A quantum dot of six unit cubes in two layers

Layer 1:
· A ·
B C ·

Layer 2:
· D E
F · ·

Layers are stacked along z, with x to the right and y up the page. Bound the lowest eigenvalue λ of the continuum −∇² in the union of A to F, with ψ = 0 on its surface. How much does λ rise when one cube is removed?

Bounds, including those on each rise, are rounded outwards (lower ones down, upper ones up). Gaps and rises come from the printed bounds.

Enlarging the dot lowers λ, so the enclosing 3×2×2 box gives λ ≥ π²(1/9 + 1/4 + 1/4) ≥ 6.031. The ball of the same volume 6, with a radius just under 1.1273, lies lower too (Faber–Krahn), so λ ≥ π²/1.1273² ≥ 7.766. Along a wall-to-wall chord of length ℓ, the kinetic energy is at least π²/ℓ² per unit probability. Summed over the axis-parallel chords through a point, 1/ℓ² is 1/4 + 1/4 + 1 = 3/2 in A, B, C and D; 1/4 + 1 + 1 = 9/4 in E and F. So λ ≥ 3π²/2 ≥ 14.80.

A plane section, which costs at least its own lowest level (certified separately), can replace two of the chords. Each cube then pays for its section and for the chord normal to it.

normal | sections and their lower bounds | a cheapest cube | λ ≥
x | ACD 9.58; BF 12.33; E 19.73 | C: 9.58 + π²/4 | 12.04
y | ADE, BCF 9.58 | A: 9.58 + π²/4 | 12.04
z | ABC 9.58; DE 12.33; F 19.73 | A: 9.58 + π²/4 | 12.04

The inscribed 1×2×1 box AC gives λ ≤ 9π²/4 ≤ 22.21. A better trial state mixes the normalized ground states of four boxes, each extended by zero: u₁ on AC (1×2×1, level 22.21), u₂ on AD (1×1×2, level 22.21), u₃ on BC (2×1×1, level 22.21) and u₄ on BF (1×1×2, level 22.21). Where they overlap, (∫uᵢuⱼ, ∫∇uᵢ·∇uⱼ) is (0.360, 5.34) for u₁u₂, u₁u₃ and u₃u₄. These are rounded to the safe side, and ψ = 5u₁ + 3u₂ + 5u₃ + 3u₄ has ∫ψ² ≥ 107.6 and ∫|∇ψ|² ≤ 2097.68, so λ ≤ 19.50.

Hersch's method gives each shared face its own number p, and adds p∫ψ² over that face to the energy on one side and −p∫ψ² on the other, which changes nothing in total. Each cube then separates into intervals with these Robin coefficients at their ends (∞ at walls), and λ is at least the lowest cube's level. The table gives each interval's two coefficients and its ground state, with rounded constants and coordinates measured within the cube, and adds up the exact levels, each rounded down.

cube | x ends: ground state | y | z | level ≥
A | (∞, ∞): sin(πx) | (0, ∞): cos(πy/2) | (∞, 0.7): sin(1.92z) | 9.86 + 2.46 + 3.68 = 16.00
B | (∞, −0.7): sin(0.921x) | (∞, ∞): sin(πy) | (∞, 2): sin(2.29z) | 0.84 + 9.86 + 5.23 = 15.93
C | (0.7, ∞): sin(1.92(1−x)) | (∞, 0): sin(πy/2) | (∞, ∞): sin(πz) | 3.68 + 2.46 + 9.86 = 16.00
D | (∞, 2): sin(2.29x) | (∞, ∞): sin(πy) | (−0.7, ∞): sin(0.921(1−z)) | 5.23 + 9.86 + 0.84 = 15.93
E | (−2, ∞): sinh(1.92(1−x)) | (∞, ∞): sin(πy) | (∞, ∞): sin(πz) | −3.67 + 9.86 + 9.86 = 16.05
F | (∞, ∞): sin(πx) | (∞, ∞): sin(πy) | (−2, ∞): sinh(1.92(1−z)) | 9.86 + 9.86 − 3.67 = 16.05

Hence λ ≥ 15.93, set by B and D, which beats the planes' 12.04. Subdividing tightens this. Each row below uses the optimal p on its grid for the lower bound, and Rayleigh–Ritz with piecewise triquadratic functions for the upper one. Graded parts grow as 1:3:5 from both ends.

parts per side | numbers p | functions | lower | upper | gap/upper | time
1 | 5 | 11 | 16.00 | 18.24 | 12% | 9 ms
2 equal | 92 | 207 | 16.59 | 17.93 | 7.5% | 30 ms
4 equal | 944 | 2303 | 17.19 | 17.78 | 3.3% | 0.1 s
4 graded | 944 | 2303 | 17.33 | 17.75 | 2.4% | 0.1 s
6 graded | 3420 | 8591 | 17.51 | 17.72 | 1.2% | 0.7 s

Removing a cube can only raise λ. The same method encloses the new level, here for five of the cubes, favouring the well-occupied ones, beside the (uncertified) probability that each held before. Rises are measured from [17.51, 17.72].

removed | probability | lower | upper | rise
A, which cuts off DE | 31% | 19.33 | 19.54 | 9.0% to 12%
B, which cuts off F | 16% | 18.19 | 18.51 | 2.6% to 5.8%
C, which cuts off BF | 31% | 19.33 | 19.54 | 9.0% to 12%
D, which cuts off E | 16% | 18.19 | 18.51 | 2.6% to 5.8%
E | 2.6% | 17.63 | 18.02 | at most 3.0%